Dicke model of 20 + 10 + 10 qubits with a direct dipole coupling

Qubits with Pauli matrices X, Y, Z form groups of N = 20, 10 and 10, and Σₛ sums over group s. They couple to an untruncated mode through q = a + a† and yₛ = ΣₛXᵢ/√Nₛ. In units of a's quantum,
H = a†a + 0.125Σ₁Zᵢ + 0.75Σ₂Zᵢ + 2Σ₃Zᵢ + 0.2qy₁ + 0.3qy₂ + 0.6qy₃ + 0.5y₁y₂.
Enclose the ground energy E over all spin sectors, and ⟨q²⟩.

Bounds are rounded outwards (lower ones down, upper ones up), and product states' energies are rounded up. Gaps come from the printed numbers.

With |A|² = A†A, a†a = |a − a†|²/4 + q²/4 − 1/2, so the commuting coordinates x = (q, y₁, y₂, y₃) have the potential xᵀKx/4, with K = [1, 0.4, 0.6, 1.2; 0.4, 0, 1, 0; 0.6, 1, 0, 0; 1.2, 0, 0, 0]. The qubits' splittings are Δ = 0.25, 1.5, 4. If each group were an oscillator (Holstein–Primakoff), the squared frequencies would be the eigenvalues of diag(1, 0.25, 1.5, 4)(K + diag(0, 0.25, 1.5, 4)), so z⁴ − 19.3125z³ + 48.738125z² − 10.471875z − 1.5 = 0 and z ≈ −0.0974, 0.350, 2.68, 16.4. A negative root means that ⟨X⟩ = 0 is unstable at large N, so there is no estimate. A product state with ⟨X⟩ = 0.89, −0.6, 0.067, and each mode in its best Gaussian state, gives E ≤ −30.996. Ritz's method on 4459 permutation-symmetric states about it gives E ≤ −31.123, a gain of C ≈ 0.127.

From below, subtract |A|²/4 for one operator A on each mode and each qubit, as if the ground state were a Gaussian in x.
For a: A = (a − a†) + 0.821q + 0.278y₁ + 0.305y₂ + 0.253y₃. Its commutator leaves (0.821 − 1)/2 = −0.0895.
For a qubit of group 1: A = −icY + 0.741(X − y₁/√20) + (0.049q + 0.085y₁ + 0.136y₂ − 0.003y₃)/√20. Its own X has the weight 0.741 + (0.085 − 0.741)/20 = 0.7082, so c = 0.25/0.7082 ≈ 0.35301 makes the commutator supply 0.125Z. In the sum over the group, Σ(X − y/√N)² = N − y² and its cross terms cancel, so the group costs 20(c² + 0.741²)/4 ≤ 3.369.
For a qubit of group 2: A = −icY + 1.371(X − y₂/√10) + (0.269q + 0.679y₁ + 1.329y₂ − 0.013y₃)/√10. Its own X has the weight 1.371 + (1.329 − 1.371)/10 = 1.3668, so c = 1.5/1.3668 ≈ 1.0975, and the cost is 10(c² + 1.371²)/4 ≤ 7.711.
For a qubit of group 3: A = −icY + 2.009(X − y₃/√10) + (0.5q − 0.031y₁ − 0.03y₂ + 1.992y₃)/√10. Its own X has the weight 2.009 + (1.992 − 2.009)/10 = 2.0073, so c = 4/2.0073 ≈ 1.9927, and the cost is 10(c² + 2.009²)/4 ≤ 20.018.
Let W's rows be the linear forms in x that end each A. What is left of K is
K + diag(0, 0.741², 1.371², 2.009²) − WᵀW = [0.001197, 0.000446, 0.00043, −0.000069; 0.000446, 0.00257, 0.000329, 0.0005; 0.00043, 0.000329, 0.000979, 0.00028; −0.000069, 0.0005, 0.00028, 0.00383].
That is positive semidefinite, with the nonzero pivots 0.0012, 0.0024, 8.1e-4, 0.0036, so E ≥ −0.0895 − 3.369 − 7.711 − 20.018 = −31.1875.

With more digits, and with parts of W left out:
restriction | lower bound | gap/C | time
no x in the mode's A (adiabatic) | −31.544 | 3.3 | 10 ms
W diagonal | −32.815 | 13 | 10 ms
no q in the qubits' A | −31.536 | 3.3 | 10 ms
no y in the mode's A | −31.352 | 1.8 | 20 ms
no restriction | −31.175 | 0.41 | 10 ms

Re-optimized squares give H + 0.05q² ≥ −31.092 and H − 0.05q² ≥ −31.298. Subtracting E ≤ −31.123 and dividing shows 0.62 ≤ ⟨q²⟩ ≤ 3.5 in the ground state, where a's vacuum has 1.

With one thing changed, and C taken afresh in each row:
change | product state's ⟨X⟩ | its energy | oscillator estimate | E | gap/C
mode–qubit couplings × 0.25 | 0.875, −0.635, 0.002 | −30.935 | unstable | [−31.002, −30.957] | 2.0
× 0.5 | 0.877, −0.631, 0.01 | −30.942 | unstable | [−31.028, −30.982] | 1.2
× 0.75 | 0.881, −0.622, 0.026 | −30.957 | unstable | [−31.079, −31.031] | 0.65
× 1.5 | 0.947, 0.602, 0.777 | −34.173 | unstable | [−34.477, −34.291] | 1.6
× 2 | 0.991, 0.936, 0.938 | −53.874 | unstable | [−54.047, −53.898] | 6.2
each N × 4 | 0.89, −0.6, 0.067 | −123.984 | unstable | [−124.161, −124.111] | 0.39
each N × 20 | 0.89, −0.6, 0.067 | −619.923 | unstable | [−620.100, −620.050] | 0.39